A Delsarte–Yudin test of the roots of A₁₃ as a ground state of 1/(r² + 2) on S¹²

N = 182 classical particles lie on the unit sphere in ℝ¹³, and r is the chord between two. The energy E sums 1/(r² + 2) over all 16471 pairs, and E₀ is its minimum. The candidate is the roots of A₁₃, normalized.

Bounds are rounded outwards (lower ones down, upper ones up). Unlike other decimals, differences from a bound (also as percentages) use its printed value.

The Coxeter number is 14, so there are 13 × 14 roots. Each has its negative, 2 × 14 − 4 = 24 roots at 60°, as many at 120°, and the rest at 90°.

With t = x·y = 1 − r²/2, a pair has f(t) = 1/(4 − 2t). The zonal polynomials of S¹² are P₁ = t, P₂ = (13t² − 1)/12, P₃ = (5t³ − t)/4, P₄ = (85t⁴ − 30t² + 1)/56, P₅ = (323t⁵ − 170t³ + 15t)/168, … Decimals are calculated from unrounded values, and then rounded.
t | partners n | f | P₂ | P₃ | P₄ | P₅
−1 | 1 | 1/6 | 1 | −1 | 1 | −1
−1/2 | 24 | 1/5 | 3/16 | −1/32 | −19/896 | 39/1792
0 | 132 | 1/4 | −1/12 | 0 | 1/56 | 0
1/2 | 24 | 1/3 | 3/16 | 1/32 | −19/896 | −39/1792
So E/N = ½ Σ n f = 1379/60. The candidate's structure factors S_k = 1 + Σ n P_k are S₁ = 0, S₂ = 0, S₃ = 0, S₄ = 187/56, S₅ = 0, so it's a 3-design. Any configuration's S_k are sums of squares, and for h = Σ c_k P_k,
2E/N = 182c₀ − h(1) + Σ n (f − h) + Σ_(k≥1) c_k S_k.
A bound needs h ≤ f and c₁, c₂, … ≥ 0.

Interpolating f at its own −1, −1/2, −1/2, 0, 0, 1/2, 1/2 gives Newton coefficients 1/6, 1/15, 2/75, 1/75, 1/150, 1/225, 2/675, and h = 0.2550647 + (6719/51000) P₁ + 0.06329708 P₂ + (68/2375) P₃ + (232/19125) P₄ + (112/24225) P₅ + (256/218025) P₆. It proves E₀/N ≥ 22.9625, and misses the candidate by (c₄S₄ + c₆S₆)/2 ≈ 0.0208.

In an ideal 4-design, the 181 partners would have Σt = −1, Σt² = 13, Σt³ = −1, Σt⁴ = 9/5. Radau quadrature puts them at −1 and the roots of 15t² − 1, that is at −1, −0.2582, 0.2582, with weights 1, 90, 90. Let h touch f nearby. The divided differences of f at −1, −1/4, −1/4, 1/4, 1/4 are
order 0: 1/6, 2/9, 2/9, 2/7, 2/7
order 1: 2/27, 8/81, 8/63, 8/49
order 2: 8/243, 32/567, 32/441
order 3: 32/1701, 128/3969
order 4: 128/11907
Newton's products expand as
t + 1 = 1 + P₁
(t + 1)(t + 1/4) = 17/52 + (5/4) P₁ + (12/13) P₂
(t + 1)(t + 1/4)² = 37/208 + (61/80) P₁ + (18/13) P₂ + (4/5) P₃
(t + 1)(t + 1/4)²(t − 1/4) = 59/4160 + (11/64) P₁ + (441/884) P₂ + P₃ + (56/85) P₄
So h = 0.2550026 + (2608/19845) P₁ + (7744/125307) P₂ + (512/19845) P₃ + (1024/144585) P₄. The slack f − h = (128/11907)(t + 1)(t + 1/4)²(t − 1/4)²/(2 − t) is nonnegative on [−1, 1). Hence E₀/N ≥ (182c₀ − h(1))/2 ≈ (182 × 0.2550026 − 1273/2646)/2, and
22.9646 ≤ E₀/N ≤ 22.9834.

These bounds differ by 0.0188, which is 19% of the 0.100 saved over random positions. Of the slack, 4.9% comes from t = −1/2, 7.4% from t = 0, 24.3% from t = 1/2 and 63.4% from S₄. The candidate is not a ground state: numerical descent reaches a verified E/N ≤ 22.9662, which is below the candidate's E/N by 0.0171, or 91% of the gap. So 22.9646 ≤ E₀/N ≤ 22.9662.

Lower degrees give 22.56 (degree 1, contacts at −0.006), 22.84 (degree 2, contacts at −1, 0.067) and 22.960 (degree 3, contacts at −0.305, 0.234).